Testing a local energy checked on a grid for a well between two plateaus

(a) A particle on the line has H = −d²/dx² + V with V = 20 tanh⁴x + (1/4) tanh x (ħ²/2m = 1). E₀ is its lowest energy. Put t = tanh x ∈ (−1, 1), so that t′ = 1 − t² and V = 20t⁴ + t/4, which tends to 79/4 on the left and 81/4 on the right. Let C be the least value of Hξ/ξ at t = −1/2, 0 and 1/2, where ξ > 0 has −ξ′/ξ = 8t³ + 5t/2. Prove or refute the claim E₀ ≥ C.
(b) A particle on the line has H = −d²/dx² + V with V = 20 tanh⁴x + (1/2) tanh x (ħ²/2m = 1). Put t = tanh x ∈ (−1, 1), so that t′ = 1 − t² and V = 20t⁴ + t/2, which tends to 39/2 on the left and 41/2 on the right. The rest is as in (a).
(c) A particle on the line has H = −d²/dx² + V with V = 20 tanh⁴x + tanh x (ħ²/2m = 1). Put t = tanh x ∈ (−1, 1), so that t′ = 1 − t² and V = 20t⁴ + t, which tends to 19 on the left and 21 on the right. Let C be the least value of Hξ/ξ at t = −1/2, 0 and 1/2, where ξ > 0 has −ξ′/ξ = 26t³/3 + 7t/3. The rest is as in (a).

Bounds are rounded outwards (lower ones down, upper ones up), and in the proof C is rounded towards E₀. Gaps and percentages come from the rounded numbers as printed.

(a) The local energy is 20t⁴ + t/4 + (−24t⁴ + 43t²/2 + 5/2) − (64t⁶ + 40t⁴ + 25t²/4) = −64t⁶ − 44t⁴ + 61t²/4 + t/4 + 5/2, with the values
  t = −1/2: −1 − 11/4 + 61/16 − 1/8 + 5/2 = 39/16
  t = 0: 5/2
  t = 1/2: −1 − 11/4 + 61/16 + 1/8 + 5/2 = 43/16
so C = 39/16 > 2.437. But as t → −1 it tends to −64 − 44 + 61/4 − 1/4 + 5/2 = −181/2, which is lower, so Barta's inequality with ξ does not give C.

Take ψ = φ = sech³x, so that ψ′/φ = −3t. Averaging over the normalized φ², (n + 6)⟨tⁿ⁺¹⟩ = n⟨tⁿ⁻¹⟩, so ⟨t⟩ = 0, ⟨t²⟩ = 1/7 and ⟨t⁴⟩ = 1/21. Then
  kinetic = ⟨9t²⟩ = 9/7
  potential = ⟨20t⁴ + t/4⟩ = 20/21
and E₀ ≤ 9/7 + 20/21 = 47/21 < 2.239. That is less than C, so the claim is false.

A valid lower bound. For real W(x), integrating ‖ψ′ + Wψ‖² by parts gives H = A†A + U, with A = d/dx + W and U = V + W′ − W². As A†A ≥ 0, E₀ ≥ inf U, and a number lies under U if the difference can be written with no negative term. With W = bt³ + at, U = −b²t⁶ + (−2ab − 3b + 20)t⁴ + (−a² − a + 3b)t² + t/4 + a, and inf U is largest near a = 2.17 and b = 2.04. For W = 2t³ + 13t/6,
  W′ = −6t⁴ + 23t²/6 + 13/6 and W² = 4t⁶ + 26t⁴/3 + 169t²/36
  U = −4t⁶ + 16t⁴/3 − 31t²/36 + t/4 + 13/6
  U − 523/256 = −4t⁶ + 16t⁴/3 − 31t²/36 + t/4 + 95/768 = (t + 3/8)²[(t − 3/8)²[4(t + 1)(1 − t) + 5/24] + 907/4608] + (629/3072)(t + 1/4)² ≥ 0
so E₀ ≥ 523/256 > 2.042.

So 2.042 ≤ E₀ ≤ 2.239, a gap of 8.8% of the zero-point energy (2.24). Numerically (uncertified) E₀ ≈ 2.2111. On the same scale the lower bound misses it by 7.5%, and the upper by 1.2%. C = 2.4375 lies above the numerical E₀ by 10% of that scale.

(b) The local energy is 20t⁴ + t/2 + (−24t⁴ + 43t²/2 + 5/2) − (64t⁶ + 40t⁴ + 25t²/4) = −64t⁶ − 44t⁴ + 61t²/4 + t/2 + 5/2, with the values
  t = −1/2: −1 − 11/4 + 61/16 − 1/4 + 5/2 = 37/16
  t = 0: 5/2
  t = 1/2: −1 − 11/4 + 61/16 + 1/4 + 5/2 = 45/16
so C = 37/16 > 2.312. But as t → −1 it tends to −64 − 44 + 61/4 − 1/2 + 5/2 = −363/4, which is lower, so Barta's inequality with ξ does not give C.

Take ψ = φ = sech³x, so that ψ′/φ = −3t. Averaging over the normalized φ², (n + 6)⟨tⁿ⁺¹⟩ = n⟨tⁿ⁻¹⟩, so ⟨t⟩ = 0, ⟨t²⟩ = 1/7 and ⟨t⁴⟩ = 1/21. Then
  kinetic = ⟨9t²⟩ = 9/7
  potential = ⟨20t⁴ + t/2⟩ = 20/21
and E₀ ≤ 9/7 + 20/21 = 47/21 < 2.239. That is less than C, so the claim is false.

A valid lower bound. With W = kt³ + bt + a, U = −k²t⁶ + (−2bk − 3k + 20)t⁴ − 2akt³ + (−b² − b + 3k)t² + (1/2 − 2ab)t + b − a², and inf U is largest near a = 0.101, b = 2.22 and k = 1.97. For W = 48t³/25 + 56t/25 + 1/10,
  W′ = −144t⁴/25 + 88t²/25 + 56/25 and W² = 2304t⁶/625 + 5376t⁴/625 + 48t³/125 + 3136t²/625 + 56t/125 + 1/100
  U = −2304t⁶/625 + 3524t⁴/625 − 48t³/125 − 936t²/625 + 13t/250 + 223/100
  U − 21/10 = (t + 3/8)²[(t − 5/12)²[(1 − t)(2304t/625 + 2496/625) + 6734/24625] + (24642/123125)(t − 188/333)²] + (5393/320000 − 97t/8000) ≥ 0
so E₀ ≥ 21/10 = 2.1.

So 2.100 ≤ E₀ ≤ 2.239, a gap of 6.1% of the zero-point energy (2.27). Numerically (uncertified) E₀ ≈ 2.2057. On the same scale the lower bound misses it by 4.7%, and the upper by 1.5%. C = 2.3125 lies above the numerical E₀ by 4.7% of that scale.

(c) The local energy is 20t⁴ + t + (−26t⁴ + 71t²/3 + 7/3) − (676t⁶/9 + 364t⁴/9 + 49t²/9) = −676t⁶/9 − 418t⁴/9 + 164t²/9 + t + 7/3, with the values
  t = −1/2: −169/144 − 209/72 + 41/9 − 1/2 + 7/3 = 37/16
  t = 0: 7/3
  t = 1/2: −169/144 − 209/72 + 41/9 + 1/2 + 7/3 = 53/16
so C = 37/16 > 2.312. But as t → −1 it tends to −676/9 − 418/9 + 164/9 − 1 + 7/3 = −102, which is lower, so Barta's inequality with ξ does not give C.

Take ψ = φ = e^(−x/4) sech³x, so that ψ′/φ = −3t − 1/4. Averaging over the normalized φ², (n + 6)⟨tⁿ⁺¹⟩ = n⟨tⁿ⁻¹⟩ − (1/2)⟨tⁿ⟩, so ⟨t⟩ = −1/12, ⟨t²⟩ = 25/168 and ⟨t⁴⟩ = 827/16128. Then
  kinetic = ⟨9t² + 3t/2 + 1/16⟩ = 75/56 − 1/8 + 1/16 = 143/112
  potential = ⟨20t⁴ + t⟩ = 4135/4032 − 1/12 = 3799/4032
and E₀ ≤ 143/112 + 3799/4032 = 8947/4032 < 2.219. That is less than C, so the claim is false.

A valid lower bound. With W = bt³ + at, U = −b²t⁶ + (−2ab − 3b + 20)t⁴ + (−a² − a + 3b)t² + t + a, and inf U is largest near a = 2.02 and b = 2.13. For W = 2t³ + 2t,
  W′ = −6t⁴ + 4t² + 2 and W² = 4t⁶ + 8t⁴ + 4t²
  U = −4t⁶ + 6t⁴ + t + 2
  U − 5/3 = −4t⁶ + 6t⁴ + t + 1/3 = (t + 1/3)²[(t − 1/3)²[4(t + 1)(1 − t) + 10/9] + 5533/5400] + (289/1800)(t + 151/153)² ≥ 0
so E₀ ≥ 5/3 > 1.666.

So 1.666 ≤ E₀ ≤ 2.219, a gap of 23% of the zero-point energy (2.36). Numerically (uncertified) E₀ ≈ 2.1843. On the same scale the lower bound misses it by 22%, and the upper by 1.5%. C = 2.3125 lies above the numerical E₀ by 5.4% of that scale.